A renormalized lower bound for the spin-½ Ising chain with a field along z and a three-spin term

Each site n ∈ ℤ has a spin Sₙ of length ½ (ħ = 1), and

H = Σₙ [SˣₙSˣₙ₊₁ − Sᶻₙ + 2 (SˣₙSᶻₙ₊₁Sˣₙ₊₂ + SʸₙSᶻₙ₊₁Sʸₙ₊₂)].

Bound the ground-state energy per site, e, by consistent marginals that a matrix-product tensor compresses.

Bounds are rounded outwards (lower ones down, upper ones up). Gaps come from the printed numbers.

Take the matrix-product state with A(↑) = [[7, 0], [0, −1]] and A(↓) = [[0, 3], [−3, 0]]. On the entries 11, 12, 22 of a symmetric M, its transfer map M → ΣAMAᵀ is [[49, 0, 9], [0, −16, 0], [9, 0, 1]], with leading eigenvalue 25 + 3√73 ≈ 50.63. Contracting with the fixed point [[0.847, 0], [0, 0.153]] (shown rounded) on both sides gives ⟨SˣₙSˣₙ₊₁⟩ = −0.0876, ⟨Sᶻₙ⟩ = 0.4376 and ⟨SˣₙSᶻₙ₊₁Sˣₙ₊₂ + SʸₙSᶻₙ₊₁Sʸₙ₊₂⟩ = −0.0142, so e ≤ −0.5536. Bond dimension χ = 48 gives e ≤ −0.57590. The best product state found has −0.50161, which puts the correlation energy at about 0.07429. Gaps to −0.57590, in brackets below, are fractions of that.

Minimizing the energy over density matrices of a window whose left and right marginals agree gives e ≥ −0.635 on 3 sites (80%), −0.626 on 4 (67%), −0.598 on 5 (30%), −0.592 on 6 (22%), −0.5841 on 7 (11%) and −0.5797 on 8 (5.1%), the last in 15 s.

Beyond six sites, keep only ω = (1⊗W⊗1)ρ(1⊗W⊗1)ᵀ, of side 4χ², where W sends the inner spins to the product of their matrices: ↑↑ → [[49, 0], [0, 1]], ↑↓ → [[0, 21], [3, 0]], ↓↑ → [[0, −3], [−21, 0]], ↓↓ → [[−9, 0], [0, −9]], and so on. If R and L multiply in one more spin's matrix on the right and on the left, the next length's ω′ ⪰ 0 has tr_right ω′ = (1⊗R)ω(1⊗R)ᵀ and tr_left ω′ = (L⊗1)ω(L⊗1)ᵀ. The state is also averaged over the rotation by π about z, which the six-site ρ must respect. The true state meets all these conditions whatever the tensor, so each entry below is a lower bound on e. A column ends when it stalls, closes the gap or grows costly.

sites | side of ρ | the tensor above | a χ = 3 tensor with energy −0.5725 | a χ = 4 tensor with energy −0.57572
8 | 256 | −0.5843 (11%), 0.1 s | −0.5798 (5.2%), 0.6 s | −0.5797 (5.1%), 3 s
12 | 4096 | −0.5837 (10%), 0.3 s | −0.57637 (0.63%), 1 s | −0.57627 (0.50%), 16 s
16 | 65536 | −0.5837 (10%), 0.4 s | −0.57629 (0.52%), 2 s | −0.57617 (0.36%), 30 s
24 | 2²⁴ | not run | −0.57621 (0.42%), 5 s | −0.57604 (0.19%), 43 s
32 | 2³² | not run | −0.57621 (0.42%), 8 s | not run

Compression leaves a gap of 0.00014 at best in this table, 27 times smaller than the 0.00380 of eight full sites. A random χ = 2 tensor gives −0.5836 (10%) on 12 sites, which beats the tensor above there. Altogether −0.57604 ≤ e ≤ −0.57590. The lower bound comes from the table's entry for 24 sites and χ = 4, and the upper from the state with χ = 48, by separate certificates that are not printed.

uncertified mean | optimum on 24 sites, χ = 4 | a trial state of large χ
SˣₙSˣₙ₊₁ | −0.1067 | −0.1066
Sᶻₙ | 0.3597 | 0.3607
SˣₙSᶻₙ₊₁Sˣₙ₊₂ + SʸₙSᶻₙ₊₁Sʸₙ₊₂ | −0.0548 | −0.0543